Raising a lower bound for paired electrons, a few operators at a time: 10 electrons in 8 orbitals of glyoxylic acid with its C2–C3 bond stretched to 3.20 Å

Glyoxylic acid (C₂H₂O₃, SMILES O=CC(=O)O, with its heavy atoms numbered from the left), with its C2–C3 bond stretched from 1.53 to 3.20 Å. It lies in the xy plane. Bond lengths in Å: O1–C2 1.19; C3–O4 1.20. We keep 10 electrons in 8 localized RHF/6-31G orbitals, and freeze the other 28. Filled in the mean field: 1 = sp(O4), 2 = πz(O1–C2), 3 = πz(C3–O4), 4 = p(O4), 5 = σ(C2–C3). Empty: 6 = σ*(O1–C2–C3), 7 = πz*(O1–C2), 8 = πz*(C3–O4).

We keep only the states in which every orbital is empty or holds a pair (seniority zero), so that each orbital is a pseudospin. Let b_p remove the pair from orbital p, and n_p = b_p†b_p. Operators on different orbitals commute, b_p b_p = 0 and b_p b_p† = 1 − n_p. Then H = Σ ε_p n_p + Σ_(p<q) [V_pq n_p n_q + K_pq (b_p†b_q + b_q†b_p)], where ε is the energy of a pair, V the repulsion of two pairs and K the exchange integral. It is defined by these rounded values, in millihartree, and any others are zero.
ε1 = −8741, ε2 = −4184, ε3 = −7934, ε4 = −8006, ε5 = −5355, ε6 = −4952, ε7 = −3627, ε8 = −6089
V12 = 433, V13 = 2338, V14 = 2487, V15 = 907, V16 = 891, V17 = 476, V18 = 1677, V23 = 475, V24 = 515, V25 = 926, V26 = 1410, V27 = 1779, V28 = 529, V34 = 2268, V35 = 1132, V36 = 1004, V37 = 523, V38 = 1708, V45 = 1031, V46 = 939, V47 = 574, V48 = 1740, V56 = 1202, V57 = 1078, V58 = 1425, V67 = 1517, V68 = 1140, V78 = 581
K13 = 80, K14 = 97, K15 = 2, K16 = 15, K18 = 40, K24 = 1, K25 = 3, K26 = 10, K27 = 160, K34 = 28, K35 = 11, K36 = 6, K38 = 137, K45 = 16, K46 = 47, K47 = 1, K48 = 10, K56 = 136, K57 = 9, K58 = 36, K67 = 18, K68 = 17

E₀ is the lowest energy of this H for 5 pairs. Leaving out states can only raise the energy, so a lower bound for this H is not one for the whole active space. ⟨H⟩ is linear in the moments, the expectation values of normal-ordered products. As H is real, we can take the state to be real, so that a product and its adjoint have the same moment. Minimizing ⟨H⟩ over all values of the moments that meet a chosen set of necessary conditions is a semidefinite program, and gives a lower bound (the moment or sum-of-squares hierarchy, or bootstrap).

The conditions that we impose are:
- Products of occupations have the moments of some probability distribution over determinants with 5 pairs. Any other moment has the box bounds ±0.5.
- The square O†O has ⟨O†O⟩ ≥ 0 for every real combination O of the operators in a chosen basis, so that their moment matrix ⟨A†B⟩ is positive semidefinite. The basis can hold products of b, b† and n on up to two orbitals. The matrix has a block for each change in the number of pairs: b (with nb), b† (with nb†), b†b (with 1, n and nn), bb and b†b†. A moment enters the program when it first appears in H or in a condition, so a larger basis can bring new unknowns. So we test a candidate on the known part of its matrix, leaving out the operators whose products with it are new moments.

This H is small enough to diagonalize, so we do that first. To make a trial state, we take the main kets of the exact lowest state, and optimize and round their amplitudes. This trial state, which we don't normalize, gives an upper bound. Its kets list the orbitals that hold a pair.
ψ = 200|1 2 3 4 5⟩ − 40|1 2 3 4 6⟩ − 36|1 3 4 5 7⟩ − 27|1 2 4 5 8⟩ − 7|1 2 3 5 6⟩ + 7|1 3 4 6 7⟩ − 6|1 2 3 4 8⟩ + 6|1 2 4 6 8⟩ + 5|1 4 5 7 8⟩ − 3|2 3 4 5 8⟩ + |1 3 5 6 7⟩ − |1 4 6 7 8⟩
Its energy is U ≈ −21785.309, and its correlation energy, counted from its first ket, is 77. The orbitals hold 2.00, 1.94, 1.96, 2.00, 1.92, 0.08, 0.06 and 0.04 electrons. By the gap we mean U minus the lower bound, and by a gain or loss a rise or fall of the lower bound. We also use E₀ to judge our progress and decide when to stop.

We start with an empty basis. The bound is then −22588.

At each step we look for single operators or small groups that would rule out the current minimizer, and shortlist them, mainly by cheap estimates that use ψ. We try each candidate by solving again, and keep the one that raises the bound most per operator. Those that we show or work through are picked afterwards: the winner, and a sample that favours large gains and violations. Choices are made before rounding, and ties or very near ties are broken arbitrarily. Gains, losses and computed bounds follow from the rounded gaps, so a very small gain or loss shows as zero. Moments, matrix entries, weights and other diagnostics are each rounded from unrounded values, so they can disagree in the last digits, or show as zero when small. Numbers are computed in floating point unless they are called proved. Proved bounds are rounded outwards, and the windows between them come from the printed numbers, as do percentages. By the minimizer we mean the optimal moments, taken near their analytic centre if they aren't unique.

The dual solution is a certificate: it writes ⟨H⟩ as the bound plus nonnegative terms, such as weighted squares. A term's slack is its value in ψ, so the slacks add up to the gap and show where the bound, or ψ, falls short. In a tight certificate, an operator's square can therefore have a large weight only if the operator nearly annihilates ψ. A certificate's split into squares isn't unique, so squares that we quote in different places can come from different splits.

Step 1. The gap is 803. We try 14 candidates, and show 11.
Terms with most slack, taking at most one from each block: 320(0.5 + ⟨b2†b7⟩) has 104; 274(0.5 + ⟨b3†b8⟩) has 101.
(a) The minimizer has ⟨b2†b7⟩ = −0.5 (−0.17 in ψ; coefficient 320 in ⟨H⟩, counting every term with this moment), ⟨n2⟩ = 1, ⟨n7⟩ = 0 and ⟨n2n7⟩ = 0. For O = b2†b7 + 0.4 n2,
⟨O†O⟩ = [⟨n7⟩ − ⟨n2n7⟩] + 0.16⟨n2⟩ + 0.8⟨b2†b7⟩ = 0.00 + 0.16 − 0.40 = −0.24, against 0.047 in ψ.
Adding n2 and b2†b7 would constrain ⟨b2†b7⟩, whose box-bound term has slack 104. They gain 131.
(b) The minimizer has ⟨b3†b5⟩ = −0.5 (0.00 in ψ; coefficient 22 in ⟨H⟩), ⟨b1†b3⟩ = −0.5 (0.00 in ψ; coefficient 160 in ⟨H⟩), ⟨b1†b5⟩ = −0.5 (0.00 in ψ; coefficient 4 in ⟨H⟩), ⟨n1⟩ = 1, ⟨n3⟩ = 1 and ⟨n5⟩ = 1. For O = b1† + b3† + b5†,
⟨O†O⟩ = [1 − ⟨n1⟩] + [1 − ⟨n3⟩] + [1 − ⟨n5⟩] + 2⟨b1†b3⟩ + 2⟨b1†b5⟩ + 2⟨b3†b5⟩ = 0.00 + 0.00 + 0.00 − 1.00 − 1.00 − 1.00 = −3.00, against 0.07 in ψ.
Adding b1†, b3† and b5† would constrain ⟨b1†b3⟩, ⟨b3†b5⟩ and ⟨b1†b5⟩, whose box-bound terms have slack 80 + 11 + 2 = 93. They gain 93.
Gains from other candidates: b1, b3 and b8 → 161; b2 and b7 → 131; b1† and b3† → 80; b1† and n1b4† → 97; b3†, b4† and b5† → 55; b3† and n3b1† → 80; b4† and n4b1† → 97; n1b3† and n3b1† → 80; n1b4† and n4b1† → 97.
We keep n2 and b2†b7. To see why b2†b7 and n2 go together, note that b2†b7|1 3 4 5 7⟩ = n2|1 2 3 4 5⟩. These kets have amplitudes −36 and 200 in ψ, so they cancel in b2†b7 + 0.18 n2. Its square averages to 0.00004 in ψ, against 0.031 for b2†b7 alone. The new certificate has n2 in the square of b2†b7 + 0.18 n2, with weight 888, and its cross terms with n2 supply all of the coefficient 320 of ⟨b2†b7⟩ in ⟨H⟩.

Step 2. The gap is 672. We try 15 candidates, and show 12.
(a) The minimizer has ⟨b3†b5⟩ = −0.5 (0.00 in ψ; coefficient 22 in ⟨H⟩), ⟨b1†b3⟩ = −0.5 (0.00 in ψ; coefficient 160 in ⟨H⟩), ⟨b1†b5⟩ = −0.5 (0.00 in ψ; coefficient 4 in ⟨H⟩), ⟨n1⟩ = 1, ⟨n3⟩ = 1 and ⟨n5⟩ = 1. For O = b1† + b3† + b5†,
⟨O†O⟩ = [1 − ⟨n1⟩] + [1 − ⟨n3⟩] + [1 − ⟨n5⟩] + 2⟨b1†b3⟩ + 2⟨b1†b5⟩ + 2⟨b3†b5⟩ = 0.00 + 0.00 + 0.00 − 1.00 − 1.00 − 1.00 = −3.00, against 0.07 in ψ.
Adding b1†, b3† and b5† would constrain ⟨b1†b3⟩, ⟨b3†b5⟩ and ⟨b1†b5⟩, whose box-bound terms have slack 80 + 11 + 2 = 93. They gain 93.
(b) The minimizer has ⟨b1†b4⟩ = −0.5 (0.00 in ψ; coefficient 194 in ⟨H⟩), ⟨n4⟩ = 1 and ⟨n1n4⟩ = 1. For O = n1b4† + n4b1†,
⟨O†O⟩ = [⟨n1⟩ − ⟨n1n4⟩] + [⟨n4⟩ − ⟨n1n4⟩] + 2⟨b1†b4⟩ = 0.00 + 0.00 − 1.00 = −1.00, against less than 0.01 in ψ.
Adding n1b4† and n4b1† would constrain ⟨b1†b4⟩, whose box-bound term has slack 97. They gain 97.
(c) The minimizer has ⟨b3†b8⟩ = −0.5 (−0.13 in ψ; coefficient 274 in ⟨H⟩), ⟨n8⟩ = 0 and ⟨n3n8⟩ = 0. For O = b3†b8 + 0.4 n3,
⟨O†O⟩ = [⟨n8⟩ − ⟨n3n8⟩] + 0.16⟨n3⟩ + 0.8⟨b3†b8⟩ = 0.00 + 0.16 − 0.40 = −0.24, against 0.069 in ψ.
Adding n3 and b3†b8 would bring in the new moments ⟨n2b3†b8⟩, ⟨n3b2†b7⟩ and ⟨b2†b8†b3b7⟩, and constrain ⟨b3†b8⟩, whose box-bound term has slack 101. They gain 119, though neither helps alone.
Gains from other candidates: b2†b4 → 1; b2†b5 → 3; b2†b6 → 10; b1, b3 and b8 → 159; b3 and b8 → 115; b1† and b4† → 97; b1†, b4† and b5† → 115; b1† and n1b4† → 97; b3†, b4† and b5† → 55.
We keep n3 and b3†b8. Note that b3†b8|1 2 4 5 8⟩ = n3|1 2 3 4 5⟩. These kets have amplitudes −27 and 200 in ψ, so they cancel in b3†b8 + 0.14 n3. Its square averages to 0.00007 in ψ, against 0.018 for b3†b8 alone. The new certificate has n3 in the square of b3†b8 + 0.13 n3, with weight 1021, and its cross terms with n3 supply all of the coefficient 274 of ⟨b3†b8⟩ in ⟨H⟩.

Step 3. The gap is 553. We try 15 candidates, and show 10.
Terms with most slack: 194(0.5 + ⟨b1†b4⟩) has 97; 272(0.5 + ⟨b5†b6⟩) has 84; 160(0.5 + ⟨b1†b3⟩) has 80.
(a) The minimizer has ⟨b6†b8⟩ = −0.5 (0.01 in ψ; coefficient 34 in ⟨H⟩), ⟨b5†b8⟩ = −0.5 (−0.03 in ψ; coefficient 72 in ⟨H⟩), ⟨b5†b6⟩ = −0.5 (−0.19 in ψ; coefficient 272 in ⟨H⟩), ⟨n5⟩ = 1, ⟨n6⟩ = 0 and ⟨n8⟩ = 0.02. For O = b6 + b8 + 0.6 b5,
⟨O†O⟩ = ⟨n6⟩ + ⟨n8⟩ + 0.36⟨n5⟩ + 2⟨b6†b8⟩ + 1.2⟨b5†b6⟩ + 1.2⟨b5†b8⟩ = 0.00 + 0.02 + 0.36 − 1.00 − 0.60 − 0.60 = −1.82, against 0.15 in ψ.
Adding b5, b6 and b8 would constrain ⟨b5†b6⟩, ⟨b5†b8⟩ and ⟨b6†b8⟩, whose box-bound terms have slack 84 + 34 + 17 = 135. They gain 146.
(b) The minimizer has ⟨b1†b3⟩ = −0.5 (0.00 in ψ; coefficient 160 in ⟨H⟩), ⟨n1⟩ = 1, ⟨n3⟩ = 0.98 and ⟨n1n3⟩ = 0.98. For O = b3†b1 + 0.4 n3,
⟨O†O⟩ = [⟨n1⟩ − ⟨n1n3⟩] + 0.16⟨n3⟩ + 0.8⟨b1†b3⟩ = 0.02 + 0.16 − 0.40 = −0.22, against 0.18 in ψ.
Adding b3†b1 would bring in the new moments ⟨n2b1†b3⟩, ⟨b1†b2†b3b7⟩ and ⟨n3b1†b8⟩, and constrain ⟨b1†b3⟩ and ⟨b1†b8⟩, whose box-bound terms have slack 80 + 39 = 119. It gains 57.
(c) The minimizer has ⟨b1†b4⟩ = −0.5 (0.00 in ψ; coefficient 194 in ⟨H⟩), ⟨n4⟩ = 1 and ⟨n1n4⟩ = 1. For O = n1b4† + n4b1†,
⟨O†O⟩ = [⟨n1⟩ − ⟨n1n4⟩] + [⟨n4⟩ − ⟨n1n4⟩] + 2⟨b1†b4⟩ = 0.00 + 0.00 − 1.00 = −1.00, against less than 0.01 in ψ.
Adding n1b4† and n4b1† would constrain ⟨b1†b4⟩, whose box-bound term has slack 97. They gain 97.
Gains from other candidates: b2†b5 → 3; b2†b6 → 10; b3†b6 → 6; b5 and b6 → 104; b1† and b4† → 97; b1†, b4† and b5† → 115; b1† and n1b4† → 97.
We keep b3†b1. The new certificate has b3†b1 in the square of b3†b1 + 0.21 n3 + 0.11 b3†b8, with weight 375, and its cross terms with b3†b1 supply all of the coefficient 160 of ⟨b1†b3⟩ in ⟨H⟩.

Step 4. The gap is 496. We try 23 candidates, and show 11.
(a) The minimizer has ⟨b5†b6⟩ = −0.5 (−0.19 in ψ; coefficient 272 in ⟨H⟩), ⟨n5⟩ = 1, ⟨n6⟩ = 0 and ⟨n5n6⟩ = 0. For O = b5†b6 + 0.4 n5,
⟨O†O⟩ = [⟨n6⟩ − ⟨n5n6⟩] + 0.16⟨n5⟩ + 0.8⟨b5†b6⟩ = 0.00 + 0.16 − 0.40 = −0.24, against 0.039 in ψ.
Adding n5 and b5†b6 would bring in 8 new moments, and constrain ⟨b5†b6⟩, whose box-bound term has slack 84. They gain 101, though neither helps alone.
(b) The minimizer has ⟨b6†b8⟩ = −0.5 (0.01 in ψ; coefficient 34 in ⟨H⟩), ⟨b5†b8⟩ = −0.5 (−0.03 in ψ; coefficient 72 in ⟨H⟩) and ⟨n8⟩ = 0.04. For O = b6 + b8 + 0.6 b5,
⟨O†O⟩ = ⟨n6⟩ + ⟨n8⟩ + 0.36⟨n5⟩ + 2⟨b6†b8⟩ + 1.2⟨b5†b6⟩ + 1.2⟨b5†b8⟩ = 0.00 + 0.04 + 0.36 − 1.00 − 0.60 − 0.60 = −1.80, against 0.15 in ψ.
Adding b5, b6 and b8 would constrain ⟨b5†b6⟩, ⟨b5†b8⟩ and ⟨b6†b8⟩, whose box-bound terms have slack 84 + 34 + 17 = 135. They gain 140.
(c) The minimizer has ⟨b3†b5⟩ = −0.5 (0.00 in ψ; coefficient 22 in ⟨H⟩), ⟨n3⟩ = 0.96 and ⟨n3n5⟩ = 0.96. For O = b3†b5 + 0.4 n3,
⟨O†O⟩ = [⟨n5⟩ − ⟨n3n5⟩] + 0.16⟨n3⟩ + 0.8⟨b3†b5⟩ = 0.04 + 0.15 − 0.40 = −0.21, against 0.18 in ψ.
Adding b3†b5 would bring in 4 new moments, and constrain ⟨b5†b8⟩, ⟨b3†b5⟩ and ⟨b1†b5⟩, whose box-bound terms have slack 34 + 11 + 2 = 47. It gains 9.
Gains from other candidates: b1†b3 → 18; b1†b8 → 40; b2†b5 → 2; n1n4 → 20; b5 and b6 → 101; b1†, b4† and b5† → 115; b4† and n4b1† → 97; n1b4† and n4b1† → 97.
We keep n5 and b5†b6. Note that b5†b6|1 2 3 4 6⟩ = n5|1 2 3 4 5⟩. These kets have amplitudes −40 and 200 in ψ, so they cancel in b5†b6 + 0.2 n5. Its square averages to 0.00006 in ψ, against 0.038 for b5†b6 alone. The new certificate has n5 in the square of b5†b6 + 0.29 n5 − 0.08 n3, with weight 469, and its cross terms with n5 supply all of the coefficient 272 of ⟨b5†b6⟩ in ⟨H⟩.

Step 5. The gap is 395. We try 31 candidates, and show 9.
Terms with most slack: 194(0.5 + ⟨b1†b4⟩) has 97; 94(0.5 + ⟨b4†b6⟩) has 44; 80(0.5 + ⟨n3b1†b8⟩) has 39.
(a) The minimizer has ⟨b1†b4⟩ = −0.5 (0.00 in ψ; coefficient 194 in ⟨H⟩), ⟨n1⟩ = 1 and ⟨n4⟩ = 1. For O = b1† + b4†,
⟨O†O⟩ = [1 − ⟨n1⟩] + [1 − ⟨n4⟩] + 2⟨b1†b4⟩ = 0.00 + 0.00 − 1.00 = −1.00, against less than 0.01 in ψ.
Adding b1† and b4† would constrain ⟨b1†b4⟩, whose box-bound term has slack 97. They gain 97.
(b) The minimizer has ⟨b4†b5⟩ = −0.5 (0.01 in ψ; coefficient 32 in ⟨H⟩), ⟨n5⟩ = 0.96 and ⟨n4n5⟩ = 0.96. For O = b5†b4 + 0.4 n5,
⟨O†O⟩ = [⟨n4⟩ − ⟨n4n5⟩] + 0.16⟨n5⟩ + 0.8⟨b4†b5⟩ = 0.04 + 0.15 − 0.40 = −0.21, against 0.20 in ψ.
Adding b5†b4 would bring in 6 new moments, and constrain ⟨b4†b6⟩ and ⟨b4†b5⟩, whose box-bound terms have slack 44 + 16 = 60. It gains 13.
(c) The minimizer has ⟨b3†b5⟩ = −0.5 (0.00 in ψ; coefficient 22 in ⟨H⟩), ⟨n3⟩ = 0.96 and ⟨n3n5⟩ = 0.96. For O = b3†b5 + 0.4 n3,
⟨O†O⟩ = [⟨n5⟩ − ⟨n3n5⟩] + 0.16⟨n3⟩ + 0.8⟨b3†b5⟩ = 0.00 + 0.15 − 0.40 = −0.25, against 0.18 in ψ.
Adding b3†b5 would bring in 4 new moments, and constrain ⟨b5†b8⟩, ⟨b3†b5⟩ and ⟨b1†b5⟩, whose box-bound terms have slack 34 + 11 + 2 = 47. It gains 11.
Gains from other candidates: b1†b3 → 23; b1†b8 → 40; b5†b3 → 11; n1n5 → 23; b1, b4 and b6 → 43; n1b4† and n4b1† → 97.
We keep b1† and b4†.

Step 6. The gap is 298.3. We try 32 candidates, and show 13.
Slack in each block or other part of the certificate, leaving out any that rounds to zero: box bounds 264, determinants 7, b†b 27.
(a) The minimizer has ⟨b1†b6⟩ = −0.5 (0.00 in ψ; coefficient 30 in ⟨H⟩), ⟨n1⟩ = 1 and ⟨n6⟩ = 0.04. For O = b1† + 0.4 b6†,
⟨O†O⟩ = [1 − ⟨n1⟩] + 0.16[1 − ⟨n6⟩] + 0.8⟨b1†b6⟩ = 0.00 + 0.15 − 0.40 = −0.25, against 0.15 in ψ.
Adding b6† would constrain ⟨b4†b6⟩ and ⟨b1†b6⟩, whose box-bound terms have slack 44 + 15 = 59. It gains 59.3.
(b) The minimizer has ⟨b4†b5⟩ = −0.5 (0.01 in ψ; coefficient 32 in ⟨H⟩), ⟨b3†b5⟩ = −0.5 (0.00 in ψ; coefficient 22 in ⟨H⟩), ⟨b3†b4⟩ = −0.5 (0.00 in ψ; coefficient 56 in ⟨H⟩), ⟨n3⟩ = 0.96, ⟨n4⟩ = 1 and ⟨n5⟩ = 0.96. For O = b3† + b4† + b5†,
⟨O†O⟩ = [1 − ⟨n3⟩] + [1 − ⟨n4⟩] + [1 − ⟨n5⟩] + 2⟨b3†b4⟩ + 2⟨b3†b5⟩ + 2⟨b4†b5⟩ = 0.04 + 0.00 + 0.04 − 1.00 − 1.00 − 1.00 = −2.92, against 0.08 in ψ.
Adding b3† and b5† would constrain ⟨b3†b4⟩, ⟨b4†b5⟩, ⟨b3†b5⟩ and ⟨b1†b5⟩, whose box-bound terms have slack 28 + 16 + 11 + 2 = 57. They gain 82.7, and separately they gain 54.4 and 18.0.
(c) The minimizer has ⟨b1†b3⟩ = −0.20 (0.00 in ψ; coefficient 160 in ⟨H⟩) and ⟨n1n3⟩ = 0.96. For O = b3†b1 + 0.8 n3 − 0.7 n1n3,
⟨O†O⟩ = [⟨n1⟩ − ⟨n1n3⟩] + 0.64⟨n3⟩ + 0.49⟨n1n3⟩ + 1.6⟨b1†b3⟩ − 1.12⟨n1n3⟩ = 0.04 + 0.61 + 0.47 − 0.32 − 1.08 = −0.28, against 0.031 in ψ.
Adding n1n3 would bring in the new moments ⟨n1b3†b8⟩, ⟨n1n3b2†b7⟩ and ⟨n1n3b5†b6⟩. It gains 26.4.
Gains from other candidates: n1 → 22.3; b1†b3 → 23.2; b5†b8 → 22.4; b4, b6 and b8 → 49.8; b3† → 54.4; b3†, b5† and b8† → 154.1; b3†, b6† and b8† → 170.6; b5† → 18.0; b8† → 45.4; n5b3† → 23.2.
We keep b6†. Note that b4†|1 2 3 5 6⟩ = b6†|1 2 3 4 5⟩. These kets have amplitudes −7 and 200 in ψ, so they cancel in b4† + 0.035 b6†. Its square averages to 0.000024 in ψ, against 0.0011 for b4† alone. The new certificate has b6† in the square of b4† + 0.32 b1† + 0.06 b6†, with weight 796, and its cross terms with b6† supply all of the coefficient 94 of ⟨b4†b6⟩ in ⟨H⟩.

In tables, O combines the new operators, and perhaps some already in the basis, so that its square has a negative average at the minimizer.

Step 7. The gap is 239.0. We try 31 candidates, and show 6.
Terms with most slack: 80(0.5 + ⟨n3b1†b8⟩) has 39; 72(0.5 + ⟨b5†b8⟩) has 34.
The off-diagonal moments that lower the minimizer's energy most, relative to ψ, are ⟨b1†b8⟩ = −0.46 (−0.01 in ψ; coefficient 80 in ⟨H⟩), ⟨b5†b8⟩ = −0.5 (−0.03 in ψ; coefficient 72 in ⟨H⟩), ⟨b1†b3⟩ = −0.20 (0.00 in ψ; coefficient 160 in ⟨H⟩) and ⟨b3†b4⟩ = −0.5 (0.00 in ψ; coefficient 56 in ⟨H⟩).
add | O | ⟨O†O⟩ | in ψ | gain
b1†b8 | b1†b8 + 0.4 n3 | −0.25 | 0.15 | 40.0
n1n2 | b3†b1 + 0.8 n2 − 0.7 n1n2 | −0.27 | 0.031 | 21.1
b5, b6, b8 | b8 + 0.9 b6 + 0.4 b5 | −1.2 | 0.05 | 39.2
b3†, b5† | b3† + b4† + b5† | −2.9 | 0.08 | 89.0
b3†, b5†, b8† | b4† + b5† + 0.9 b3† + 0.5 b8† | −3.7 | 0.17 | 181.9
b5† | b1† + b5† | −1.0 | 0.04 | 18.4
We keep b3†, b5† and b8†. Note that b3†|1 2 4 5 8⟩ = b8†|1 2 3 4 5⟩. These kets have amplitudes −27 and 200 in ψ, so they cancel in b3† + 0.14 b8†. Its square averages to 0.00005 in ψ, against 0.018 for b3† alone. The new certificate has b8† in the square of b3† + 0.29 b1† + 0.26 b5† + 0.17 b8† + …, with weight 791, and its cross terms with b8† supply all of the coefficient 72 of ⟨b5†b8⟩ in ⟨H⟩.

Step 8. The gap is 57.1. We try 30 candidates, and show 10.
Terms with most slack: 36(0.5 + ⟨b6†b7⟩) has 18; 20(0.5 + ⟨b2†b6⟩) has 10.
(a) The minimizer has ⟨b6†b7⟩ = −0.5 (0.00 in ψ; coefficient 36 in ⟨H⟩), ⟨n6⟩ = 0.03 and ⟨n6n7⟩ = 0.03. For O = n6b7† + 0.4 b6†,
⟨O†O⟩ = [⟨n6⟩ − ⟨n6n7⟩] + 0.16[1 − ⟨n6⟩] + 0.8⟨b6†b7⟩ = 0.00 + 0.16 − 0.40 = −0.24, against 0.19 in ψ.
Adding n6b7† would bring in 5 new moments, and constrain ⟨b6†b7⟩, whose box-bound term has slack 18. It gains 12.7.
(b) The minimizer has ⟨n7⟩ = 0.03. For O = b6 + b7,
⟨O†O⟩ = ⟨n6⟩ + ⟨n7⟩ + 2⟨b6†b7⟩ = 0.03 + 0.03 − 1.00 = −0.94, against 0.071 in ψ.
Adding b6 and b7 would constrain ⟨b6†b7⟩, whose box-bound term has slack 18. They gain 16.8.
Gains from other candidates: the constant, b7†b6 and n7 → 17.7; b2†b4 → 0.7; n6 and b6†b7 → 17.7; b2† → 10.6; b7† → 11.3; n5b2† → 3.0; n6b2† → 6.4; n5b3† → 2.9.
We keep n6b7†.

Step 9. The gap is 44.4. We try 30 candidates, and show 9.
Off the diagonal, the energy is lowered most by ⟨b6†b8⟩ = −0.5 (0.01 in ψ; coefficient 34 in ⟨H⟩), ⟨b2†b6⟩ = −0.5 (0.00 in ψ; coefficient 20 in ⟨H⟩) and ⟨b5†b7⟩ = −0.5 (0.00 in ψ; coefficient 18 in ⟨H⟩).
add | O | ⟨O†O⟩ | in ψ | gain
b2†b5 | b2†b5 + 0.8 n2 − 0.5 n5 | −0.65 | 0.15 | 2.9
b5†b7 | b5†b7 + 0.4 n5 | −0.25 | 0.15 | 7.6
b8†b6, n8 | b8†b6 + n8 | −1.0 | 0.07 | 7.6
b2† | b2† + b4† | −1.0 | 0.03 | 10.7
b7† | b4† + 0.9 b5† + 0.7 b7† | −0.80 | 0.52 | 10.2
n4b2† | b4† + n4b2† | −1.0 | 0.03 | 1.0
n5b2† | b5† + n5b2† | −0.93 | 0.069 | 2.8
n7b6† | n6b7† + n7b6† | −0.32 | 0.069 | 5.3
b5†b6†, b6†b7† | b5†b6† + 0.5 b6†b7† | −0.31 | 0.23 | 9.4
We keep b2†. The new certificate has b2† in the square of b2† + 0.2 b6† + 0.06 b5† + …, with weight 49, and its cross terms with b2† supply all of the coefficient 20 of ⟨b2†b6⟩ in ⟨H⟩.

Steps 10 to 12, showing only what we keep:
step | gap | add | O | ⟨O†O⟩ | in ψ | gain
10 | 33.7 | b7† | b4† + 0.9 b5† + 0.7 b7† | −0.81 | 0.52 | 14.1
11 | 19.63 | n8b6† | n8b6† + 0.4 b8† | −0.24 | 0.18 | 7.81
12 | 11.82 | n7b6† | n6b7† + n7b6† | −0.34 | 0.069 | 4.36

With 18 operators added, the bound is −21792.77 and the gap is 7.46. We stop here to keep the program small.

Gains from completing one block: b†b → 7.16; b → 7.15; b† → 6.53; bb → 3.66; b†b† → 2.80.
Putting every allowed operator into the basis would leave a gap of 0.302.

To see which of the first 11 choices still matter, we take each out of the final basis in turn:
operators | gain when added | loss if removed now
n2, b2†b7 | 131 | 0.00
n3, b3†b8 | 119 | 0.00
b3†b1 | 57 | 0.00
n5, b5†b6 | 101 | 0.00
b1†, b4† | 97 | 280.6
b6† | 59.3 | 92.0
b3†, b5†, b8† | 181.9 | 201.7
n6b7† | 12.7 | 3.78
b2† | 10.7 | 13.97
b7† | 14.1 | 12.95
n8b6† | 7.81 | 8.31

For a proof in whole numbers, we take the conditions that we chose, and leave out operators or split blocks wherever that loses little. We then search for whole numbers near their sum-of-squares certificate for 10⟨H⟩, by lattice reduction and simulated annealing, having found nothing good enough for ⟨H⟩, 2⟨H⟩ or 4⟨H⟩. Each Gram matrix Z below is given by its lower triangle. It is positive semidefinite, since in Gaussian elimination every pivot is positive, and so Σ Z_AB ⟨A†B⟩ ≥ 0.

b1†: 15692
b3†: 800 8734
b2†: 0 0 8594
b4†: 970 280 10 7766
b5†: 20 110 30 160 6660
n8b6†: 0 0 0 0 0 1410
b6†: 150 60 100 470 1360 6 304
b7†: 0 0 1600 10 90 −37 36 300
b8†: 400 1370 0 100 360 86 84 2 243
n7b6†: 0 0 0 0 0 22 0 0 0 240
n6b7†: 0 0 0 0 0 37 0 0 0 144 105
Pivots: 15692, 8693, 8594, 7700, 6655, 1410, 0.03, 0.05, 0.09, 233, 10

Subtract the averages of all these from 10⟨H⟩. For example, these coefficients of 10⟨H⟩ split as follows:
⟨b1†b8⟩: 800 = 800 (b†)
⟨b2†b7⟩: 3200 = 3200 (b†)
⟨b3†b8⟩: 2740 = 2740 (b†)
⟨b4†b6⟩: 940 = 940 (b†)
⟨b5†b6⟩: 2720 = 2720 (b†)
⟨b5†b8⟩: 720 = 720 (b†)
The part of the remainder that has only occupations is −48293 − 71718⟨n1⟩ − 33246⟨n2⟩ − 70606⟨n3⟩ − 72294⟨n4⟩ − 46890⟨n5⟩ − 49321⟨n6⟩ − 36210⟨n7⟩ − 62069⟨n8⟩ + 4330⟨n1n2⟩ + 23380⟨n1n3⟩ + 24870⟨n1n4⟩ + 9070⟨n1n5⟩ + 8910⟨n1n6⟩ + 4760⟨n1n7⟩ + 16770⟨n1n8⟩ + 4750⟨n2n3⟩ + 5150⟨n2n4⟩ + 9260⟨n2n5⟩ + 14100⟨n2n6⟩ + 17790⟨n2n7⟩ + 5290⟨n2n8⟩ + 22680⟨n3n4⟩ + 11320⟨n3n5⟩ + 10040⟨n3n6⟩ + 5230⟨n3n7⟩ + 17080⟨n3n8⟩ + 10310⟨n4n5⟩ + 9390⟨n4n6⟩ + 5740⟨n4n7⟩ + 17400⟨n4n8⟩ + 12020⟨n5n6⟩ + 10780⟨n5n7⟩ + 14250⟨n5n8⟩ + 15515⟨n6n7⟩ + 12822⟨n6n8⟩ + 5766⟨n7n8⟩ + 44⟨n6n7n8⟩.
Its lowest values on determinants are −217927 on n1n2n3n4n5, −217927 on n1n3n4n6n7, −217918 on n1n4n6n7n8, −217909 on n1n2n4n6n8, −217900 on n1n3n6n7n8 and −217878 on n1n2n3n4n6.
The rest is −4⟨b7†b8⟩, which by the box bounds is at least −2.
So E₀ ≥ −217929/10. The computed bound was −21792.77, so this shorter proof gives up 0.13.

With the trial state, we have proved −21792.90 ≤ E₀ ≤ −21785.30, a window of 7.60, or 10% of ψ's correlation energy. Our earlier diagonalization gave E₀ ≈ −21785.61, so the lower bound is off by 7.29 and the upper by 0.31.